Free fermions in disguise: an open chain of six spins with multi-spin terms

Each site has a spin ½ with Pauli matrices X, Y, Z, and a string is a product of these. Enclose the lowest eigenvalue E₀ of
  (a) H = −2X₁ − 2Z₁X₂ − 2Z₁Z₂X₃ − 2Z₁Z₂Z₃X₄ − Z₄X₅ − 2Z₄Z₅X₆
  (b) H = −X₁ − Z₁X₂ − 2Z₁Z₂X₃ − Z₁Z₂Z₃X₄ − 2Z₄X₅ − Z₄Z₅X₆
  (c) H = −2X₁ − Z₁X₂ − Z₁Z₂X₃ − 2Z₁Z₂Z₃X₄ − Z₄X₅ − 2Z₄Z₅X₆
  (d) H = −X₁ − Z₁X₂ − Z₁Z₂X₃ − Z₁Z₂Z₃X₄ − Z₄X₅ − Z₄Z₅X₆

Bounds, including intermediate ones, are rounded outwards (lower ones down, upper ones up). Percentages come from the rounded numbers as printed.

(a) A sum Σ aP of mutually anticommuting strings squares to Σ a², so it is at least −√(Σ a²). Splitting the terms into such groups,
  −2X₁ − 2Z₁X₂ − 2Z₁Z₂X₃ − 2Z₁Z₂Z₃X₄ ≥ −√(4 + 4 + 4 + 4) = −4
  −Z₄X₅ − 2Z₄Z₅X₆ ≥ −√(1 + 4) = −√5
and E₀ ≥ −4 − √5 ≥ −6.2361.

Among earlier terms, the j-th anticommutes with just those from number k on, where k = 1, 1, 1, 4, 4 for j = 2 to 6. As k never falls, the anticommutation graph is a unit interval graph, with no claw and no chordless cycle beyond triangles. By the theorem of Fendley and of Elman, Chapman and Flammia, the levels are then all the sums Σ ±ε, where the 1/ε² are the roots of Q(u), the sum over commuting subsets of terms of Π(−u·coefficient²). Let Qⱼ be Q for the first j terms. A subset either omits the j-th term or omits its neighbours. From Q₀ = 1,
  Q₁ = Q₀ − 4uQ₀ = 1 − 4u
  Q₂ = Q₁ − 4uQ₀ = 1 − 8u
  Q₃ = Q₂ − 4uQ₀ = 1 − 12u
  Q₄ = Q₃ − 4uQ₀ = 1 − 16u
  Q₅ = Q₄ − uQ₃ = 1 − 17u + 12u²
  Q₆ = Q₅ − 4uQ₃ = 1 − 21u + 60u²
So x = ε² is a root of x² − 21x + 60:
  ε² = 21/2 − √201/2, so 1.846 < ε < 1.847
  ε² = 21/2 + √201/2, so 4.193 < ε < 4.194

Hence E₀ ≥ −1.847 − 4.194 = −6.041 and E₀ ≤ −6.039, with a gap of at least 3.692 to the next distinct level. Numerically (uncertified) E₀ ≈ −6.0409, so the first bound was 3.2% too low.

(b) Grouping the terms,
  −X₁ − Z₁X₂ − 2Z₁Z₂X₃ − Z₁Z₂Z₃X₄ ≥ −√(1 + 1 + 4 + 1) = −√7
  −2Z₄X₅ − Z₄Z₅X₆ ≥ −√(4 + 1) = −√5
and E₀ ≥ −√5 − √7 ≥ −4.8819.

From Q₀ = 1,
  Q₁ = Q₀ − uQ₀ = 1 − u
  Q₂ = Q₁ − uQ₀ = 1 − 2u
  Q₃ = Q₂ − 4uQ₀ = 1 − 6u
  Q₄ = Q₃ − uQ₀ = 1 − 7u
  Q₅ = Q₄ − 4uQ₃ = 1 − 11u + 24u²
  Q₆ = Q₅ − uQ₃ = 1 − 12u + 30u²
So x = ε² is a root of x² − 12x + 30:
  ε² = 6 − √6, so 1.884 < ε < 1.885
  ε² = 6 + √6, so 2.906 < ε < 2.907

Hence E₀ ≥ −1.885 − 2.907 = −4.792 and E₀ ≤ −4.790, with a gap of at least 3.768 to the next distinct level. Numerically E₀ ≈ −4.7911, so the first bound was 1.9% too low.

(c) Grouping the terms,
  −2X₁ − Z₁X₂ − Z₁Z₂X₃ − 2Z₁Z₂Z₃X₄ ≥ −√(4 + 1 + 1 + 4) = −√10
  −Z₄X₅ − 2Z₄Z₅X₆ ≥ −√(1 + 4) = −√5
and E₀ ≥ −√5 − √10 ≥ −5.3984.

From Q₀ = 1,
  Q₁ = Q₀ − 4uQ₀ = 1 − 4u
  Q₂ = Q₁ − uQ₀ = 1 − 5u
  Q₃ = Q₂ − uQ₀ = 1 − 6u
  Q₄ = Q₃ − 4uQ₀ = 1 − 10u
  Q₅ = Q₄ − uQ₃ = 1 − 11u + 6u²
  Q₆ = Q₅ − 4uQ₃ = 1 − 15u + 30u²
So x = ε² is a root of x² − 15x + 30:
  ε² = 15/2 − √105/2, so 1.541 < ε < 1.542
  ε² = 15/2 + √105/2, so 3.552 < ε < 3.553

Hence E₀ ≥ −1.542 − 3.553 = −5.095 and E₀ ≤ −5.093, with a gap of at least 3.082 to the next distinct level. Numerically E₀ ≈ −5.0946, so the first bound was 6.0% too low.

(d) Grouping the terms,
  −X₁ − Z₁X₂ − Z₁Z₂X₃ − Z₁Z₂Z₃X₄ ≥ −√(1 + 1 + 1 + 1) = −2
  −Z₄X₅ − Z₄Z₅X₆ ≥ −√(1 + 1) = −√2
and E₀ ≥ −2 − √2 ≥ −3.4143.

From Q₀ = 1,
  Q₁ = Q₀ − uQ₀ = 1 − u
  Q₂ = Q₁ − uQ₀ = 1 − 2u
  Q₃ = Q₂ − uQ₀ = 1 − 3u
  Q₄ = Q₃ − uQ₀ = 1 − 4u
  Q₅ = Q₄ − uQ₃ = 1 − 5u + 3u²
  Q₆ = Q₅ − uQ₃ = 1 − 6u + 6u²
So x = ε² is a root of x² − 6x + 6:
  ε² = 3 − √3, so 1.126 < ε < 1.127
  ε² = 3 + √3, so 2.175 < ε < 2.176

Hence E₀ ≥ −1.127 − 2.176 = −3.303 and E₀ ≤ −3.301, with a gap of at least 2.252 to the next distinct level. Numerically E₀ ≈ −3.3014, so the first bound was 3.4% too low.